Entropy of close-packed dimers on the square lattice

Each edge of the infinite square lattice is empty (0) or carries a bond (1). A vertex has Boltzmann weight 1 with one bond; and is otherwise forbidden. Bound κ = lim Z^(1/N), where Z sums these weights on a rectangle of N vertices, with the outgoing edges free. The entropy per vertex is ln κ.

Bounds are rounded outwards (lower ones down, upper ones up), and the gaps between them come from the printed numbers.

Let λₙ and μₙ be the growth factors of Z per row on an open strip and on a cylinder, with rows of n vertices. Building Z column by column instead uses a matrix S that is symmetric, because the weights are mirror symmetric. Rayleigh's principle for S, with half of a strip as trial vector, gives κ^(n−m) ≥ λₙ/λₘ for even m < n, and tr Sⁿ gives κⁿ ≤ μₙ for even n (Calkin–Wilf).

Each growth factor is the top eigenvalue of a transfer matrix T, in which a row stands for the n edges that lead to the next. Rows equivalent under spatial symmetry form one class. Entry (i, j) sums the weights of all rows of class j that can follow one of class i. Rows that are forbidden, or that nothing can follow, are left out.

With no vertices a row is one free edge, so λ₀ = 2.
Strip of 1, on 0, 1: T = [2 1; 1 0], so λ₁ = 1 + √2 ≈ 2.4142.
Strip of 2, on 00, 01, 11: T = [2 2 1; 1 1 0; 1 0 0] has the characteristic factor x³ − 3x² − x + 1, so λ₂ ≈ 3.2143.
Cylinder of 2, joined both ways round, on 00, 01, 11: T = [2 0 1; 0 1 0; 1 0 0] has the characteristic factor x² − 2x − 1, so μ₂ = 1 + √2 ≈ 2.4142.
Strip of 3, on 000, 001, 010, 011, 101, 111: T = [2 2 1 2 0 1; 1 0 1 1 0 0; 1 2 0 0 1 0; 1 1 0 0 0 0; 0 0 1 0 0 0; 1 0 0 0 0 0] has the characteristic factor x⁴ − 2x³ − 9x² − 2x + 1, so λ₃ ≈ 4.2276.
Cylinder of 3, on 000, 001, 011, 111: T = [0 3 0 1; 1 0 1 0; 0 1 0 0; 1 0 0 0] has the characteristic factor x⁴ − 5x² + 1, so μ₃ ≈ 2.1889.
Strip of 4, on 0000, 0001, 0010, 0011, 0101, 0110, 0111, 1001, 1011, 1111: T = [2 2 2 2 0 1 2 1 0 1; 1 1 1 0 0 1 1 0 0 0; 1 1 1 1 1 0 0 0 1 0; 1 0 1 1 0 0 0 0 0 0; 0 0 1 0 1 0 0 0 0 0; 1 2 0 0 0 0 0 1 0 0; 1 1 0 0 0 0 0 0 0 0; 1 0 0 0 0 1 0 0 0 0; 0 0 1 0 0 0 0 0 0 0; 1 0 0 0 0 0 0 0 0 0] maps (191, 84, 79, 58, 17, 72, 49, 47, 14, 34) to (1075, 475, 443, 328, 96, 406, 275, 263, 79, 191), so 263/47 ≤ λ₄ ≤ 328/58. Numerically, λ₄ ≈ 5.6308.
Cylinder of 4, on 0000, 0001, 0011, 0101, 0111, 1111: T = [2 0 4 0 0 1; 0 2 0 0 1 0; 1 0 1 0 0 0; 0 0 0 1 0 0; 0 1 0 0 0 0; 1 0 0 0 0 0] has the characteristic factor x² − 4x + 1, so μ₄ = 2 + √3 ≈ 3.7321.
Cylinder of 6, on 000000, 000001, 000011, 000101, 000111, 001001, 001011, 001111, 010101, 010111, 011011, 011111, 111111: T = [2 0 6 0 0 3 0 6 0 0 0 0 1; 0 3 0 0 2 0 2 0 0 0 0 1 0; 1 0 2 0 0 1 0 1 0 0 0 0 0; 0 0 0 2 0 0 0 0 0 1 0 0 0; 0 2 0 0 1 0 0 0 0 0 0 0 0; 1 0 2 0 0 0 0 0 0 0 1 0 0; 0 1 0 0 0 0 1 0 0 0 0 0 0; 1 0 1 0 0 0 0 0 0 0 0 0 0; 0 0 0 0 0 0 0 0 1 0 0 0 0; 0 0 0 1 0 0 0 0 0 0 0 0 0; 0 0 0 0 0 1 0 0 0 0 0 0 0; 0 1 0 0 0 0 0 0 0 0 0 0 0; 1 0 0 0 0 0 0 0 0 0 0 0 0] has the characteristic factor x⁴ − 6x³ − 3x² + 6x + 1, so μ₆ ≈ 6.3205.

Each eigenvalue lies between a Rayleigh quotient and the largest ratio (Tv)ᵢ/vᵢ of a positive vector (Collatz–Wielandt), and what follows uses those enclosures unrounded, or the exact values. The table skips some odd n, takes the best m, and gives the least gap so far in ln κ over the entropy, Δ ≈ 0.292 per vertex.
n | m | κ ≥ | κ ≤ | gap/Δ | time
1 | 0 | 1.2071 | – | – | <0.01 s
2 | 0 | 1.2677 | 1.5538 | 70% | <0.01 s
3 | 2 | 1.3152 | – | 57% | <0.01 s
4 | 2 | 1.3235 | 1.3900 | 17% | <0.01 s
5 | 4 | 1.3308 | – | 15% | <0.01 s
6 | 4 | 1.3328 | 1.3598 | 6.9% | <0.01 s
8 | 6 | 1.3355 | 1.3501 | 3.7% | <0.01 s
10 | 8 | 1.3366 | 1.3458 | 2.3% | 0.01 s
12 | 10 | 1.3372 | 1.3435 | 1.6% | 0.03 s
14 | 12 | 1.3375 | 1.3422 | 1.2% | 0.1 s
16 | 14 | 1.3378 | 1.3413 | 0.89% | 0.6 s

Parity matters here: μ₃^(1/3) = 1.298 is below κ.

Altogether 0.2910 ≤ ln κ ≤ 0.2937. With activities exp(∓0.2/2) for state 1, μ₁₆ gives κ ≤ 1.2759 and κ ≤ 1.4101. By convexity, with κ ≥ 1.3378, its share ρ of the edges obeys 0.236 ≤ ρ ≤ 0.264.